TM gap above band 4 of a centred rectangular photonic crystal of round rods, with plane group c2mm

Light in the plane of an infinite crystal obeys −∇²E = (2πν)² εE, for the field perpendicular to the plane, where ν is 1 over the vacuum wavelength. The cell is spanned by perpendicular vectors of lengths 1 and 1.25, with the extra translation (1/2, 1/2). With centres in fractional coordinates, ε = 9 in discs of radius 0.05 centred at (0, 0.35) and (0, 0.65); ε = 9 in discs of radius 0.07 centred at (1/4, 0) and (1/4, 1/2); and ε = 2 elsewhere. Bound max ν₄(k) and min ν₅(k) over the Brillouin zone.

Bounds, including that on |k|, are rounded outwards (lower ones down, upper ones up). So are the percentages that bound gap/midgap, which come from the printed bounds on ν.

Wave vectors are listed in the reciprocal basis, so exp(2πi G·r) is periodic for integers G = (h, j) with h + j even, and |G|² = h² + 0.64j². The discs fill f = 4×π×0.05²/1.25 ≈ 0.02513 and 4×π×0.07²/1.25 ≈ 0.04926 of the cell. So ε has mean 2.521 and Fourier coefficients 7 × Σ f F S, where F = 2J₁(x)/x at x = 2π|G| × radius, and S is the mean of exp(−2πi G·r) over the centres. These are the first few, with each entry calculated from unrounded values:

G | G² | x | F | S | coefficient
(1, 1) | 1.64 | 0.40, 0.56 | 0.980, 0.961 | −0.588, 0 | −0.101
(0, 2) | 2.56 | 0.50, 0.70 | 0.969, 0.939 | −0.309, 1 | 0.271
(2, 0) | 4 | 0.63, 0.88 | 0.951, 0.906 | 1, −1 | −0.145
(2, 2) | 6.56 | 0.80, 1.13 | 0.921, 0.850 | −0.309, −1 | −0.343
(1, 3) | 6.76 | 0.82, 1.14 | 0.919, 0.845 | 0.951, 0 | 0.154
(3, 1) | 9.64 | 0.98, 1.37 | 0.886, 0.784 | −0.588, 0 | −0.092
(0, 4) | 10.24 | 1.01, 1.41 | 0.879, 0.772 | −0.809, 1 | 0.141

Write [g] for a function's matrix in the kept plane waves. Ritz's method, with [ε], gives upper bounds. By Cauchy–Schwarz, multiplication by a positive g is at least the operator that is [1/g]⁻¹ on those waves and 0 on the rest. Apply that to g = c − ε, with a constant c > 9. The omitted waves then decouple and see ε = c. So replacing [ε] by c − [1/g]⁻¹ gives lower bounds, so long as each omitted wave has |k + G|² ≥ cν².

Symmetry and time reversal leave 1/4 of the zone, a quadrilateral with corners Γ = (0, 0), (0, 1), (41/50, 0) and (9/50, 1). There |k| ≤ 0.820, so c = (least omitted |G| − 0.820)²/1.16², rounded down, serves up to ν = 1.16. Where a coarse search puts the edges:

waves | next G² | c | ν₄ at about (0.410, 0) | ν₅ at Γ | time
17 | 9.64 | 3.87 | ≤ 0.890, no lower bound | ≤ 0.894, no lower bound | 4 ms
41 | 23.04 | 11.7 | [0.771, 0.869] | [0.865, 0.894] | 9 ms
131 | 66.56 | 40 | [0.8504, 0.8570] | [0.8908, 0.8922] | 34 ms
349 | 179.84 | 117 | [0.8550, 0.8563] | [0.89177, 0.89200] | 0.3 s

With 349 waves, the symmetry points and corners have:

k | vacuum ν² | ν₄ | ν₅
Γ | 0, 41/25 (×4) | [0.817, 0.819] | [0.891, 0.892]
(1/2, 1/2) | 0.41 (×2), 1.69 (×2), 2.41 (×2) | [0.800, 0.802] | [0.937, 0.939]
(0, 1) | 16/25 (×2), 1 (×2), 89/25 (×4) | [0.643, 0.644] | [1.085, 1.087]
(41/50, 0) | 0.67 (×3), 1.39, 3.23 (×2) | [0.717, 0.718] | [1.080, 1.081]

The quadratic form is convex in k. So on a triangle, the top Ritz value in the centre's four lowest states is greatest at a corner, and bounds ν₄ from above. Five triangles give ν₄ ≤ 0.9404:

corners | its ν there
Γ, (0, 1/2), (9/100, 1/2) | 0.9045, 0.7472, 0.7500
Γ, (1/2, 1/2), (9/50, 1) | 0.9404, 0.8644, 0.7532
Γ, (41/50, 0), (1/2, 1/2) | 0.9333, 0.8481, 0.8268
(0, 1/2), (0, 1), (9/100, 1/2) | 0.7395, 0.6446, 0.7435
(9/100, 1/2), (0, 1), (9/50, 1) | 0.7485, 0.6457, 0.7198

For ν₅, take the lower-bound form, replace it by its tangent in k at the centre, and add a large penalty, of rank four, on its own four lowest states there. The least eigenvalue is then at most ν₅², and concave in k, so it's least at a corner. Five triangles give ν₅ ≥ 0.7938, as the worst cell keeps the better bound that the same test gave on a larger cell, from which it was cut:

corners | its ν there | bound kept from a larger cell
Γ, (0, 1), (9/100, 1/2) | 0.8014, 1.0534, 0.9569 | –
Γ, (1/2, 1/2), (9/100, 1/2) | 0.8213, 0.8903, 0.9209 | –
Γ, (41/50, 0), (1/2, 1/2) | 0.7808, 0.9568, 0.8924 | 0.7938 on Γ, (41/50, 0), (9/50, 1)
(9/100, 1/2), (0, 1), (9/50, 1) | 0.9401, 1.0800, 1.0743 | –
(9/100, 1/2), (1/2, 1/2), (9/50, 1) | 0.9448, 0.8642, 1.0589 | –

Now bisect the worst cell repeatedly, each half keeping its parent's bound if that is better.

triangles | max ν₄ ≤ | min ν₅ ≥ | gap/midgap ≥ | time
2 + 2 | 0.9797 | 0.7608 | not proved | 0.1 s
5 + 5 | 0.9404 | 0.7938 | not proved | 0.4 s
20 + 20 | 0.8699 | 0.8782 | 0.9% | 1.5 s
80 + 80 | 0.8596 | 0.8908 | 3.5% | 5.8 s
80 + 240 | 0.8596 | 0.8910 | 3.5% | 16 s

So 0.8596 < ν < 0.8910 has no TM mode. Conversely ν₄ ≥ 0.8581 at about (0.336, 0.016) and ν₅ ≤ 0.8915 at about (0.163, 0.227), which encloses both edges and limits the ratio to 3.9%. Before rounding, the cutoff's uncertainty in those two levels makes up 90% of the enclosures' combined width. Those two Ritz states hold 64% and 15% of their electric energy where ε = 9.

With 143 waves and other sizes:

radius | max ν₄ | min ν₅
0.035, 0.055 | [0.932, 0.947] | [0.900, 0.902]
0.045, 0.065 | [0.876, 0.888] | [0.894, 0.896]
0.055, 0.075 | [0.825, 0.835] | [0.880, 0.884]
0.065, 0.085 | [0.780, 0.789] | [0.861, 0.866]